Frustrating spins 1/2 on a polyhedron of 14 triangles and 1 quadrilateral

All 10 sites have spin s = 1/2. H = Σ J Sᵢ·Sⱼ over 23 bonds:
J = 3 on 1–3, 1–10, 2–3, 2–5, 2–10, 3–8, 3–9, 7–8, 8–10, 9–10
J = 1 on 3–4, 4–5, 4–7, 5–6, 6–7, 6–10
J = x on 1–2, 3–5, 3–7, 5–7, 5–10, 7–10, 8–9
As x rises from 0, bound the first point x* at which the ground state's total spin changes.

Bounds are rounded outwards (lower ones down, upper ones up), and the intercepts and slopes of the states' lines are rounded up.

Write H = A + xB. For x ≤ 0, Lieb–Mattis applies to the sublattices {1,2,4,6,8,9} and {3,5,7,10}, of spins 6×1/2 = 3 and 4×1/2 = 2, so S = 1. Let E be the lowest energy with S = 1, and F that of the other 5 sectors. Certified diagonalization (<0.1 s) gives, at x = 0:
S | multiplets | energy ≥ | slope ⟨B⟩ ≤
0 | 42 | −12.180 | 1.350
1 | 90 | −13.245 | 1.424
2 | 75 | −10.918 | 1.281
3 | 35 | −7.456 | 0.784
4 | 9 | −0.721 | 1.278
The one sector left out has energy ≥ 8.999.

Split B into solvable pieces, with S(…) summing spins:
  0.5 S(3,10)·S(5,7) ≥ −0.5×1×(1 + 1) = −1
  0.25 S(3,5,7)² ≥ 0.25×(1/2)×(3/2) = 0.1875; likewise S(5,7,10)²
  S₁·S₂ ≥ −(1/2)×(1/2 + 1) = −0.75; likewise S₈·S₉
Pairs in several pieces get their full J: 2×0.5 = 1 on 3–5, 5–7 (and pairs equivalent by symmetry). Subtract the squares' s(s+1) terms, 1.5×0.75 = 1.125. So B ≥ −1 + 2×0.1875 − 2×0.75 − 1.125 = −3.25. By Weyl, F ≥ −12.18 − 3.25x while E's state at x = 0 gives E ≤ −13.244 + 1.424x, so x* ≥ 1.064/4.674 ≥ 0.227.

E and F are concave, so they lie above their chords and below their states' lines ⟨A⟩ + x⟨B⟩. The spin holds while one of E's lines is under F's chords, and has changed once one of F's lines is under E's chords.
x = 2: E ≥ −11.355 with line −11.315 − 0.019x, and F ≥ −10.903 (S = 0) with line −9.85 − 0.525x.
  [0, 2] is safe: at worst, where two of E's lines meet at 1.929/1.443, −11.340 < −11.327.

So S = 1 for every x up to 2, and x* is larger, if it exists. Classical spins start to cant near 0.963. Further diagonalization finds a ground state with S = 1 at x = 3, 5 and 10.